# A lower bound from local energies: 7 electrons in 6 orbitals of the methylperoxyl radical with its C–H6 bond stretched to 1.55 Å

The methylperoxyl radical (CH₃O₂, SMILES CO[O], with its heavy atoms numbered from the left), with its C–H6 bond stretched from 1.09 to 1.55 Å. Bond lengths in Å: O2–O3 1.30; C–H4 1.09. We keep 7 electrons in 6 atom-centred combinations of ROHF/6-31G orbitals of the doublet, and freeze the other 18. They are 1 = sp(C→H4), 2 = s(H4), 3 = p(O2), 4 = p(O3), 5 = sp(C→H6), 6 = s(H6). Only the Coulomb integrals (pp|qq) and the larger exchange integrals (pq|pq) are kept, and the mean field of the others is included in h. Off-diagonal elements of h that are smaller than 30 millihartree are dropped.

H = Σ h_pq E_pq + ½ Σ (pq|rs) (E_pq E_rs − δ_qr E_ps), where E_pq = a†_p↑ a_q↑ + a†_p↓ a_q↓. It is defined by these rounded integrals, in units of 10 millihartree, with h_pq = h_qp and (pq|rs) = (qp|rs) = (rs|pq). Any others are zero.
h11 = −281, h22 = −213, h33 = −282, h44 = −222, h55 = −274, h66 = −201, h12 = −41, h15 = −6, h16 = −3, h26 = −4, h34 = −12, h35 = −9, h56 = −20
(11|11) = 81, (11|22) = 50, (11|33) = 32, (11|44) = 21, (11|55) = 61, (11|66) = 30, (22|22) = 82, (22|33) = 25, (22|44) = 16, (22|55) = 36, (22|66) = 22, (33|33) = 81, (33|44) = 36, (33|55) = 32, (33|66) = 21, (44|44) = 83, (44|55) = 22, (44|66) = 18, (55|55) = 71, (55|66) = 38, (66|66) = 72
(15|15) = 6

Proved bounds are rounded outwards, and the gaps between them come from the printed numbers. Means, estimates and other approximate numbers below are rounded one at a time, so a list of them can miss its exact total in the last digit, and one that shows as zero may just be small. The bounds and gains that are used to compare choices come from unrounded coefficients, so a proof with rounded ones can differ from them. Choices that are combined are tuned again together, so their gains do not simply add.

The aim is to bound the lowest energy E with four up and three down electrons from below, using only a guess at the sizes of the ground state's amplitudes.

## A trial state

For an upper bound use a Gutzwiller state ψ. Start from the determinant with these molecular orbitals, given as unnormalized combinations of orbitals 1 to 6:
two electrons in each of (1, 1, 0, 0, 0, 0), (0, 0, 50, 19, 3, −3) and (1, −1, 1, −3, 37, 50)
one up electron in (0, 0, −18, 50, −1, 4)
Expand it in occupations of the original orbitals, and multiply each term by g_p for every doubly occupied p, with g = (1, 0.7, 0.7, 0.7, 0.95, 0.45).
Let z1 be the number of electrons in orbital 1 minus one, m1 its up electrons minus its down electrons, and so on. Summing exactly over the determinants of ψ gives, after rounding,
⟨z⟩ ≈ (0.15, −0.15, 0.86, 0.13, 0.05, −0.04)
⟨z²⟩ ≈ (0.43, 0.43, 0.86, 0.13, 0.31, 0.30)
The off-diagonal elements of h contribute −126.779 to its energy and the rest of H −1046.055, both rounded up, so E ≤ −1172.83.

## One square for each pair of determinants

Choose any positive number u_I for each determinant I. If H connects I and J by the element t, take the vector v = u_J |I⟩ ± u_I |J⟩, with the sign of t. The nonnegative operator |t| v v†/(u_I u_J) has that same element, and has |t| u_J/u_I and |t| u_I/u_J on its diagonal. Subtracting one of these for every such pair leaves a diagonal operator, with the values
e_I = H_II − Σ_J |H_IJ| u_J/u_I, summed over J ≠ I.
So E is at least the lowest of these local energies, which is Barta's inequality. The off-diagonal elements of H are the h_pq, for an electron that moves between p and q, and the exchange integrals (pq|pq), for two opposite spins that change places or a pair that moves. Measure the local energies from −1074, the lowest H_II, and write a determinant by what each orbital holds.

Taking every u = 1 gives Gershgorin's bound.

The lowest local energies are those of these determinants, and of any with the same sum:
|↑↓2↑↑↓⟩: 0 − 2·41 − 2·20 − 12 − 9 − 2·3 = −149
|↑↓2↑↓↑⟩: 6 − 2·41 − 2·20 − 3·6 − 12 − 9 − 2·4 = −163
|↑↓↑2↓↑⟩: 35 − 2·41 − 2·20 − 3·6 − 2·9 − 12 − 2·4 = −143
So E ≥ −1074 − 163 = −1237. The mean local energy, weighted by u², is about −18.35.
That mean is the energy of u itself when the signs are ignored, so no choice of u can give a bound above it.

## Improving the guess

Raising u for a determinant raises its own local energy and lowers its neighbours'. So u should grow where the local energy is lowest. Take u to be a product of factors g^f, like a Jastrow factor, where each f is a simple function of the occupations. These are the families to try:
- each orbital's charge: z1, z2, z3, z4, z5, z6
- Gutzwiller factors: z1², z2², z3², z4², z5², z6²
- each orbital's spin: m1, m2, m3, m4, m5, m6
- spins across the strong hops: m1 m2, m5 m6
- charges across the strong hops: z1 z2, z5 z6
- both ends of a strong hop charged: z1² z2², z5² z6²
- other pairs of charges: z1 z3, z1 z5, z1 z6, z2 z5, z3 z4, z3 z5
- other coupled spins: m1 m5, m1 m6, m2 m6, m3 m4, m3 m5
A family is promising if it accounts for much of the variation in the local energy. So each round shows the share of its variance, weighted by u², that a least-squares fit gains from the family. But the bound depends only on the lowest local energies, so a family helps only if it tells those determinants from their neighbours. The last column is the lowest local energy with that family added, when all the g are tuned to make it highest (computed, not proved). We take the best by that column, for up to four rounds. After each choice we tune the g with a preference for values near 1, round them, and then adjust them in steps of 0.01 to raise the bound. That preference, as well as the rounding, can leave the bound below the value in the table.

## Round 1

| family | share of the variance | lowest local energy |
| --- | --- | --- |
| each orbital's charge | 47% | −154.2 |
| Gutzwiller factors | 20% | −142.6 |
| each orbital's spin | 1% | −156.5 |
| spins across the strong hops | 13% | −147.6 |
| charges across the strong hops | 27% | −153.4 |
| both ends of a strong hop charged | 6% | −152.8 |
| other pairs of charges | 11% | −156.0 |
| other coupled spins | 2% | −151.8 |

Take Gutzwiller factors. Tuning, rounding and adjusting the g gives
u = 1.18^(z1²) · 0.78^(z2²) · 1.62^(z3²) · 1.04^(z4²) · 0.77^(z5²) · 1.19^(z6²)

The lowest local energies are those of these determinants, and of any with the same sum, where the ratios are shown rounded:
|↑↓2↑↓↑⟩: 6 − 82·0.9204 − 40·0.9163 − 12·0.9086 − 12·0.6420 − 8·0.9282 − 6·1.0000 − 9·0.4753 ≈ −142.44
|↑↓↑2↓↑⟩: 35 − 82·0.9204 − 40·0.9163 − 18·1.2474 − 12·1.5577 − 12·0.9086 − 8·0.9282 − 6·1.0000 ≈ −142.60
|202↑02⟩: 40 − 82·1.0865 − 40·1.0913 − 18·0.8017 − 12·1.1006 − 8·1.0774 − 12·0.6420 − 6·1.0000 ≈ −142.71
So E ≥ −1074 − 142.71 = −1216.71. The mean local energy, weighted by u², is about −10.99.

## Round 2

| family | share of the variance | lowest local energy |
| --- | --- | --- |
| each orbital's charge | 46% | −133.6 |
| each orbital's spin | 1% | −141.4 |
| spins across the strong hops | 7% | −131.6 |
| charges across the strong hops | 32% | −128.4 |
| both ends of a strong hop charged | 1% | −124.9 |
| other pairs of charges | 13% | −124.8 |
| other coupled spins | 2% | −132.5 |

Take other pairs of charges. Tuning, rounding and adjusting the g gives
u = 1.13^(z1²) · 0.78^(z2²) · 1.16^(z3²) · 0.81^(z4²) · 0.82^(z5²) · 0.81^(z6²) · 1.18^(z1 z3) · 2.16^(z1 z5) · 1.38^(z1 z6) · 1.72^(z2 z5) · 0.85^(z3 z4) · 0.95^(z3 z5)

The lowest local energies are those of these determinants, and of any with the same sum, where the ratios are shown rounded:
|202↑02⟩: 40 − 82·0.87497 − 40·1.30158 − 18·1.06291 − 12·0.79067 − 12·0.56217 − 8·0.66683 − 6·0.11505 ≈ −125.20
|↑↓2↑02⟩: 42 − 40·1.4303 − 41·1.1429 − 41·0.6797 − 18·0.9987 − 12·0.6634 − 6·0.8039 − 3·0.7621 − 4·0.5599 ≈ −125.23
|20↑220⟩: 77 − 82·1.247 − 40·1.654 − 12·1.605 − 9·1.130 − 6·0.698 ≈ −125.03
So E ≥ −1074 − 125.23 = −1199.23. The mean local energy, weighted by u², is about 0.80.

## Round 3

| family | share of the variance | lowest local energy |
| --- | --- | --- |
| each orbital's charge | 23% | −114.4 |
| each orbital's spin | 0% | −124.0 |
| spins across the strong hops | 5% | −117.4 |
| charges across the strong hops | 23% | −120.4 |
| both ends of a strong hop charged | 2% | −116.1 |
| other coupled spins | 1% | −120.0 |

Take each orbital's charge. Tuning, rounding and adjusting the g gives
u = 0.95^(z1²) · 0.85^(z2²) · 0.57^(z3²) · 0.4^(z4²) · 0.96^(z5²) · 0.73^(z6²) · 0.98^(z1 z3) · 1.85^(z1 z5) · 1.07^(z1 z6) · 1.97^(z2 z5) · 0.32^(z3 z4) · 0.93^(z3 z5) · 0.67^(z1) · 0.55^(z2) · 3.19^(z3) · 2.11^(z4) · 0.67^(z5) · 0.61^(z6)

The lowest local energies are those of these determinants, and of any with the same sum, where the ratios are shown rounded:
|↑↓2↑↓↑⟩: 6 − 41·0.9640 − 41·0.6764 − 20·0.7158 − 20·0.6861 − 6·1.0000 − 12·0.4642 − 9·0.3537 − 6·0.5195 − 6·0.4678 − 4·0.6882 − 4·0.5595 ≈ −114.96
|↑↓↑2↓↑⟩: 35 − 41·0.9837 − 41·0.6629 − 12·2.1544 − 20·0.7697 − 20·0.6380 − 9·0.8965 − 6·1.0000 − 12·0.4930 − 9·0.3862 − 4·0.6882 − 4·0.5595 ≈ −114.97
|202↑02⟩: 40 − 82·0.9104 − 40·1.2793 − 12·0.9132 − 18·0.3421 − 8·0.6894 − 12·0.4405 − 6·0.2027 ≈ −114.96
So E ≥ −1074 − 114.97 = −1188.97. The mean local energy, weighted by u², is about −64.87.

## Round 4

| family | share of the variance | lowest local energy |
| --- | --- | --- |
| each orbital's spin | 5% | −114.3 |
| spins across the strong hops | 37% | −107.0 |
| charges across the strong hops | 16% | −112.4 |
| both ends of a strong hop charged | 9% | −107.6 |
| other coupled spins | 8% | −109.4 |

Take spins across the strong hops. Tuning, rounding and adjusting the g gives
u = 1.17^(z1²) · 1.08^(z2²) · 0.5^(z3²) · 0.4^(z4²) · 1.21^(z5²) · 0.92^(z6²) · 0.98^(z1 z3) · 1.71^(z1 z5) · 1.02^(z1 z6) · 1.89^(z2 z5) · 0.31^(z3 z4) · 0.92^(z3 z5) · 0.69^(z1) · 0.56^(z2) · 3.49^(z3) · 1.88^(z4) · 0.67^(z5) · 0.6^(z6) · 0.66^(m1 m2) · 0.63^(m5 m6)

The lowest local energies are those of these determinants, and of any with the same sum, where the ratios are shown rounded:
|↑↓2↑↑↓⟩: 0 − 41·1.0070 − 41·0.6907 − 20·0.7205 − 20·0.6827 − 12·0.4309 − 9·0.2927 − 3·0.4945 − 3·0.3893 ≈ −108.13
|↑↓2↑↓↑⟩: 6 − 41·1.0070 − 41·0.6907 − 20·0.7205 − 20·0.6827 − 12·0.4309 − 9·0.2927 − 6·0.3776 − 6·0.3138 − 4·0.4426 − 4·0.3856 − 6·0.1729 ≈ −107.97
|02↓↑2↑⟩: 77 − 82·1.3367 − 9·3.1543 − 12·1.1243 − 20·0.6040 − 6·1.0447 − 3·1.5463 − 12·0.3702 − 6·0.4146 − 4·0.4734 − 6·0.2969 ≈ −108.08
So E ≥ −1074 − 108.13 = −1182.13. The mean local energy, weighted by u², is about −77.03.

## Where the slack is

The bound is about 9.30 below the upper bound. In ψ the squares account for 7.38 of that, and local energies above the lowest for 1.91. Rounding accounts for the remaining 0.01. A perfect u would make all the local energies equal, and give about −1175.48 (computed, not proved), which is the lowest energy if every off-diagonal element of H is made negative. The rest of the way to E is the price of ignoring the signs, which can't all be favourable around every loop of moves.

## Result

So −1182.13 ≤ E ≤ −1172.83 is proved for this Hamiltonian. The window is 9.30 wide (about 93 millihartree). Diagonalizing in floating point gives E ≈ −1173.18, which isn't part of the proof.

# The same method for 7 electrons in 6 orbitals of the methylperoxyl radical with its C–H6 bond stretched to 2.25 Å

The methylperoxyl radical (CH₃O₂, SMILES CO[O], with its heavy atoms numbered from the left), with its C–H6 bond stretched from 1.09 to 2.25 Å. Bond lengths in Å: C–H4 1.09. We keep 7 electrons in 6 atom-centred combinations of ROHF/6-31G orbitals of the doublet, and freeze the other 18. They are 1 = sp(C→H4), 2 = s(H4), 3 = p(O2), 4 = sp(C→H6), 5 = s(H6), 6 = p(O3). Only the Coulomb integrals (pp|qq) and the larger exchange integrals (pq|pq) are kept, and the mean field of the others is included in h. Off-diagonal elements of h that are smaller than 30 millihartree are dropped.

H = Σ h_pq E_pq + ½ Σ (pq|rs) (E_pq E_rs − δ_qr E_ps), where E_pq = a†_p↑ a_q↑ + a†_p↓ a_q↓. It is defined by these rounded integrals, in units of 10 millihartree, with h_pq = h_qp and (pq|rs) = (qp|rs) = (rs|pq). Any others are zero.
h11 = −272, h22 = −209, h33 = −278, h44 = −255, h55 = −171, h66 = −220, h12 = −41, h14 = −5, h34 = −9, h36 = −12, h45 = −8
(11|11) = 81, (11|22) = 50, (11|33) = 32, (11|44) = 59, (11|55) = 23, (11|66) = 21, (22|22) = 82, (22|33) = 25, (22|44) = 35, (22|55) = 18, (22|66) = 16, (33|33) = 81, (33|44) = 32, (33|55) = 18, (33|66) = 36, (44|44) = 63, (44|55) = 28, (44|66) = 22, (55|55) = 63, (55|66) = 16, (66|66) = 83
(14|14) = 6

The aim is to bound the lowest energy E with four up and three down electrons from below, using only a guess at the sizes of the ground state's amplitudes.

## A trial state

For an upper bound use a Gutzwiller state ψ. Start from the determinant with these molecular orbitals, given as unnormalized combinations of orbitals 1 to 6:
two electrons in each of (50, 49, 0, 4, −1, 0), (0, 0, 50, 6, −4, 21) and (1, 0, 2, 20, 50, −2)
one up electron in (0, 0, −21, −4, 4, 50)
Expand it in occupations of the original orbitals, and multiply each term by g_p for every doubly occupied p, with g = (1, 0.7, 0.7, 0.95, 0.15, 0.6).
Summing exactly over the determinants of ψ gives, after rounding,
⟨z⟩ ≈ (0.16, −0.16, 0.84, 0.03, 0.01, 0.12)
⟨z²⟩ ≈ (0.43, 0.43, 0.85, 0.16, 0.13, 0.12)
The off-diagonal elements of h contribute −101.90 to its energy and the rest of H −1011.18, both rounded up, so E ≤ −1113.08.

## One square for each pair of determinants

The off-diagonal elements of H are the h_pq, for an electron that moves between p and q, and the exchange integrals (pq|pq), for two opposite spins that change places or a pair that moves. Measure the local energies from −1034, the lowest H_II, and write a determinant by what each orbital holds.

Taking every u = 1 gives Gershgorin's bound.

The lowest local energies are those of these determinants, and of any with the same sum:
|↑↓2↑↓↑⟩: 0 − 2·41 − 2·8 − 12 − 9 = −119
|↑↓2↓↑↑⟩: 6 − 2·41 − 2·8 − 12 − 2·5 − 9 − 6 = −129
|↓↑2↑↑↓⟩: 6 − 2·41 − 12 − 2·5 − 9 − 6 = −113
So E ≥ −1034 − 129 = −1163. The mean local energy, weighted by u², is about 1.25.

## Improving the guess

Take u to be a product of factors g^f, like a Jastrow factor, where each f is a simple function of the occupations. These are the families to try:
- each orbital's charge: z1, z2, z3, z4, z5, z6
- Gutzwiller factors: z1², z2², z3², z4², z5², z6²
- each orbital's spin: m1, m2, m3, m4, m5, m6
- spins across the strong hops: m1 m2
- charges across the strong hops: z1 z2
- both ends of a strong hop charged: z1² z2²
- other pairs of charges: z1 z3, z1 z4, z2 z4, z3 z4, z3 z6, z4 z5
- other coupled spins: m1 m4, m3 m4, m3 m6, m4 m5
The last column is the lowest local energy with that family added, when all the g are tuned to make it highest (computed, not proved).

## Round 1

| family | share of the variance | lowest local energy |
| --- | --- | --- |
| each orbital's charge | 45% | −120.5 |
| Gutzwiller factors | 21% | −111.4 |
| each orbital's spin | 1% | −123.1 |
| spins across the strong hops | 12% | −118.4 |
| charges across the strong hops | 27% | −120.7 |
| both ends of a strong hop charged | 4% | −120.1 |
| other pairs of charges | 13% | −117.8 |
| other coupled spins | 3% | −117.3 |

Take Gutzwiller factors. Tuning, rounding and adjusting the g gives
u = 1.15^(z1²) · 0.8^(z2²) · 1.54^(z3²) · 0.78^(z4²) · 1.18^(z5²) · 0.99^(z6²)

The lowest local energies are those of these determinants, and of any with the same sum, where the ratios are shown rounded:
|↑↓2↓↑↑⟩: 6 − 82·0.9200 − 16·0.9204 − 10·0.8970 − 12·0.6429 − 6·1.0000 − 9·0.5065 ≈ −111.41
|↑↓↑↓↑2⟩: 34 − 82·0.92000 − 18·1.20120 − 12·1.55556 − 16·0.92040 − 10·0.89700 − 6·1.00000 ≈ −111.42
|20202↑⟩: 35 − 82·1.08696 − 16·1.08648 − 18·0.83250 − 10·1.11483 − 12·0.64286 − 6·1.00000 ≈ −111.36
So E ≥ −1034 − 111.43 = −1145.43. The mean local energy, weighted by u², is about 6.03.

## Round 2

| family | share of the variance | lowest local energy |
| --- | --- | --- |
| each orbital's charge | 45% | −101.5 |
| each orbital's spin | 1% | −110.4 |
| spins across the strong hops | 7% | −104.8 |
| charges across the strong hops | 32% | −104.3 |
| both ends of a strong hop charged | 1% | −103.5 |
| other pairs of charges | 17% | −93.6 |
| other coupled spins | 2% | −105.0 |

Take other pairs of charges. Tuning, rounding and adjusting the g gives
u = 1.1^(z1²) · 0.78^(z2²) · 0.97^(z3²) · 0.45^(z4²) · 0.48^(z5²) · 0.57^(z6²) · 1.07^(z1 z3) · 1.13^(z1 z4) · 1.29^(z2 z4) · 0.81^(z3 z4) · 0.85^(z3 z6) · 0.48^(z4 z5)

The lowest local energies are those of these determinants, and of any with the same sum, where the ratios are shown rounded:
|2020↑2⟩: 38 − 82·0.9542 − 18·1.7873 − 10·1.3396 − 8·0.7568 − 6·0.3444 ≈ −93.93
|20↑↓↑2⟩: 42 − 82·1.1655 − 12·1.8209 − 9·0.5595 − 9·0.5190 − 8·0.5137 − 8·0.3942 − 5·0.3171 ≈ −93.98
|↑0↑22↓⟩: 73 − 41·1.610 − 9·5.793 − 5·6.569 − 12·0.803 − 12·0.527 ≈ −93.95
So E ≥ −1034 − 93.98 = −1127.98. The mean local energy, weighted by u², is about −12.82.

## Round 3

| family | share of the variance | lowest local energy |
| --- | --- | --- |
| each orbital's charge | 44% | −86.4 |
| each orbital's spin | 1% | −93.4 |
| spins across the strong hops | 10% | −90.3 |
| charges across the strong hops | 45% | −93.6 |
| both ends of a strong hop charged | 3% | −92.7 |
| other coupled spins | 1% | −90.9 |

Take each orbital's charge. Tuning, rounding and adjusting the g gives
u = 0.96^(z1²) · 0.84^(z2²) · 0.65^(z3²) · 0.63^(z4²) · 0.54^(z5²) · 0.34^(z6²) · 0.98^(z1 z3) · 1.78^(z1 z4) · 2.07^(z2 z4) · 0.8^(z3 z4) · 0.45^(z3 z6) · 0.74^(z4 z5) · 0.72^(z1) · 0.59^(z2) · 2.19^(z3) · 0.79^(z4) · 0.74^(z5) · 1.86^(z6)

The lowest local energies are those of these determinants, and of any with the same sum, where the ratios are shown rounded:
|02220↑⟩: 72 − 82·1.2753 − 16·2.1901 − 10·1.1747 − 12·0.5442 − 6·0.1593 ≈ −86.85
|02↑↓↑2⟩: 83 − 82·1.5133 − 12·2.2969 − 9·0.5603 − 8·0.5708 − 9·0.4676 − 8·0.3703 − 5·0.2889 ≈ −86.88
|02202↑⟩: 104 − 82·1.7247 − 16·2.1604 − 18·0.5943 − 12·0.3483 ≈ −86.87
So E ≥ −1034 − 86.88 = −1120.88. The mean local energy, weighted by u², is about −42.63.

## Round 4

| family | share of the variance | lowest local energy |
| --- | --- | --- |
| each orbital's spin | 4% | −86.4 |
| spins across the strong hops | 32% | −83.7 |
| charges across the strong hops | 17% | −86.2 |
| both ends of a strong hop charged | 10% | −84.5 |
| other coupled spins | 3% | −84.1 |

Take spins across the strong hops. Tuning, rounding and adjusting the g gives
u = 1.66^(z1²) · 1.08^(z2²) · 0.72^(z3²) · 0.58^(z4²) · 0.43^(z5²) · 0.38^(z6²) · 0.98^(z1 z3) · 1.1^(z1 z4) · 1.25^(z2 z4) · 0.8^(z3 z4) · 0.57^(z3 z6) · 0.57^(z4 z5) · 0.76^(z1) · 0.62^(z2) · 1.94^(z3) · 0.84^(z4) · 0.77^(z5) · 1.66^(z6) · 0.46^(m1 m2)

The lowest local energies are those of these determinants, and of any with the same sum, where the ratios are shown rounded:
|↑↓2↑↓↑⟩: 0 − 41·0.9907 − 41·0.6865 − 12·0.4516 − 8·0.5014 − 9·0.3488 − 8·0.3819 ≈ −84.39
|↓↑↑↓↑2⟩: 28 − 41·1.0109 − 41·0.6728 − 12·2.2143 − 9·0.6872 − 8·0.4773 − 9·0.3965 − 8·0.4011 ≈ −84.38
|02↑2↑↓⟩: 74 − 82·1.3080 − 9·2.5744 − 10·0.8270 − 12·0.5031 − 12·0.4579 − 8·0.5980 − 6·0.5239 ≈ −84.16
So E ≥ −1034 − 84.39 = −1118.39. The mean local energy, weighted by u², is about −59.16.

## Where the slack is

The bound is about 5.31 below the upper bound. In ψ the squares account for 3.31 of that, and local energies above the lowest for 1.99. Rounding accounts for the remaining 0.01. A perfect u would make all the local energies equal, and give about −1113.58 (computed, not proved), which is the lowest energy if every off-diagonal element of H is made negative. The rest of the way to E is the price of ignoring the signs, which can't all be favourable around every loop of moves.

## Result

So −1118.39 ≤ E ≤ −1113.08 is proved for this Hamiltonian. The window is 5.31 wide (about 53 millihartree). Diagonalizing in floating point gives E ≈ −1113.46, which isn't part of the proof.